Finite-size gap criteria for an isotropic spin-½ ladder with an exact ground state

On an infinite chain with the rung singlet |s⟩ and the rung triplets |+⟩, |0⟩, |−⟩, Ω has amplitudes ⋯A(s₁)A(s₂)⋯, where
A(s) = [[4,0], [0,4]]
A(+) = [[0,18], [0,0]]
A(0) = [[3,0], [0,−3]]
A(−) = [[0,0], [−1,0]]
In H = Σhᵢ, each h projects 2 adjacent sites on the kernel of their density matrix in Ω. Bound the bulk gap Δ.

All bounds are rounded outwards (lower ones down, upper ones up). The percentage width comes from the printed bounds, as does the percentage after “at least”, which is rounded down.

The entries of A(s₁)A(s₂) give the 2-site states that occur in Ω:
(1,1): 16|ss⟩ + 12|s0⟩ − 18|+−⟩ + 12|0s⟩ + 9|00⟩
(1,2): 72|s+⟩ + 72|+s⟩ − 54|+0⟩ + 54|0+⟩
(2,1): −4|s−⟩ + 3|0−⟩ − 4|−s⟩ − 3|−0⟩
(2,2): 16|ss⟩ − 12|s0⟩ − 12|0s⟩ + 9|00⟩ − 18|−+⟩
They span 4 of 16 dimensions. Products of length 1 span all 2×2 matrices and 2 sites have exactly 4 zero-energy states. So on any longer stretch those differ only by their end indices, and Ω is the infinite chain's only one. The range of h is the orthogonal complement, spanned by these orthogonal vectors (squared norms in brackets):
φ₁ = |++⟩ (1)
φ₂ = |−−⟩ (1)
φ₃ = |s0⟩ − |0s⟩ (2); φ₄ = |+−⟩ + 2|00⟩ + |−+⟩ (6); φ₅ = 3|s0⟩ + 4|+−⟩ + 3|0s⟩ − 4|−+⟩ (50); φ₆ = 27|ss⟩ + 16|+−⟩ − 16|00⟩ + 16|−+⟩ (1497)
φ₇ = |s+⟩ − |+s⟩ (2); φ₈ = |+0⟩ + |0+⟩ (2); φ₉ = 3|s+⟩ + 3|+s⟩ + 4|+0⟩ − 4|0+⟩ (50)
φ₁₀ = |s−⟩ − |−s⟩ (2); φ₁₁ = |0−⟩ + |−0⟩ (2); φ₁₂ = 3|s−⟩ + 4|0−⟩ + 3|−s⟩ − 4|−0⟩ (50)

H² is H plus anticommutators, and only those of overlapping terms can be negative. Projectors obey {h₁,h₂} ≥ −c(h₁ + h₂), where c² is the largest eigenvalue x < 1 of h₁h₂. Its distinct blocks with such an x above 0, with the inner products of the unnormalized vectors:
On the 20 states connected to |sss⟩ h₁ and h₂ have ranks 14 and 14; x = 0.0373
On the 15 states connected to |ss+⟩ h₁ and h₂ have ranks 11 and 11; x = 0.0301
φ₁|s⟩, φ₁|0⟩, φ₇|+⟩, φ₈|+⟩, φ₉|+⟩ against |s⟩φ₁, |0⟩φ₁, |+⟩φ₇, |+⟩φ₈, |+⟩φ₉: [[0,0,−1,0,3], [0,0,0,1,4], [1,0,−1,0,−3], [0,1,0,1,−4], [3,−4,3,4,−7]]; (2500x − 49)(x − 1)⁴ = 0; x = 49/2500
So c ≤ 0.194: H² ≥ (1 − 2c)H gives Δ ≥ 0.612.

Finite-size criteria. Let εₘ be the least nonzero level of m consecutive terms. Here ε₄ ≥ 0.7233, so for weights wⱼ the translates of (Σwⱼhⱼ)² sum to at least ε₄(Σwⱼ)²H/4, by Cauchy–Schwarz. That sum counts the products of terms n apart with weight qₙ = Σwⱼwⱼ₊ₙ. Compared with q₁H², it lacks only products of commuting terms, which are ≥ 0, and h² = h bounds its excess.
Knabe's flat weights: w = (1, 1, 1, 1), q = (4, 3, 2, 1), so 3H² + H ≥ (4²/4)·0.7233H, and Δ ≥ 0.631.
Gosset and Mozgunov's j(m + 1 − j): w = (2, 3, 3, 2), q = (26, 21, 12, 4), so 21H² + 5H ≥ (10²/4)·0.7233H, and Δ ≥ 0.622.

The transfer map E(X) = ΣA(s)XA(s)ᵀ is [[25,324], [1,25]] on X₁₁,X₂₂ and 7 on X₁₂ (likewise transposed). From (x − 7)³(x − 43) = 0 its top eigenvalue is λ = 43, with left eigenvector L = diag(1, 18) and right R = diag(18, 1). The next in modulus is 7, so the correlation length is 0.551.

Upper bound. Superpose, with phases zˣ = e^(ikx), the states in which site x has B in place of A, where B(s) = e₂₁, B(+) = 2e₁₁ + 2e₂₂, B(0) = 0, B(−) = 0 in matrix units eᵢⱼ. A term of H feels only the copies with B under it, and each φ with N ≠ 0 contributes:
φ | N = ⟨φ|BA + zAB⟩ | tr(N†LNR)/‖φ‖²
φ₁ | (36+36z)e₁₂ | 2592 + 2592 cos k
φ₃ | (3+3z)e₂₁ | 2916 + 2916 cos k
φ₄ | (−2−2z)e₂₁ | 432 + 432 cos k
φ₅ | (1−z)e₂₁ | 324/25 − (324/25) cos k
φ₆ | (76+76z)e₂₁ | 2500.2 + 2500.2 cos k
φ₇ | (−8−10z)e₁₁ + (10+8z)e₂₂ | 2952 + 2880 cos k
φ₈ | (6+6z)e₁₁ + (−6−6z)e₂₂ | 1296 + 1296 cos k
φ₉ | (48+54z)e₁₁ + (54+48z)e₂₂ | 18792/5 + (93312/25) cos k
The sum 16460 + 16336 cos k, over λ²tr(LR) = 66564, is the energy per site: 0.4927 at k = 0. Copies 0,1,2,3 sites apart overlap by 13/43, 324/1849, 0.0285, 0.00464, and the Fourier sum of all overlaps is the squared norm per site, 31/43. So Δ ≤ 0.684. The single mode Σₓe^(ikx)(Oₓ − ⟨O⟩)Ω with O = Sᶻ and k = π/3 gives 0.841. Optimizing B on 1, 2, 3, 4 sites (12, 48, 192, 768 parameters, 3 s) gives Δ ≤ 0.6824, 0.6820, 0.6819, 0.6819 at k = 0.

The lower bounds from each length follow. A semidefinite program also finds a γ for which H² − γH splits into positive m-term pieces and positive distant products, so Δ ≥ γ.
m | largest matrix | εₘ ≥ | Knabe | Gosset–Mozgunov | unknowns in the program | γ | seconds
2 | 20 | 0.8069 | 0.6138 | 0.6138 | 24 | 0.667 | 0.05
3 | 70 | 0.7476 | 0.6214 | 0.621 | 425 | 0.6801 | 0.2
4 | 252 | 0.7233 | 0.631 | 0.622 | – | not run | 0.07
5 | 924 | 0.7109 | 0.638 | 0.621 | – | not run | 3

So 0.6801 ≤ Δ ≤ 0.6819, a width of 0.26% of the upper bound. The level ε₅ exceeds Δ by at least 4.2%.

Multiplying A(s) by t and rebuilding h gives these brackets, from γ on 3 terms and B on 3 sites:
t | correlation length | Δ
1/3 | 0.723 | 0.495 to 0.512
1/2 | 0.548 | 0.680 to 0.683
1 | 0.551 | 0.680 to 0.682
2 | 1.99 | 0.0741 to 0.111
3 | 4.23 | 0.00608 to 0.0263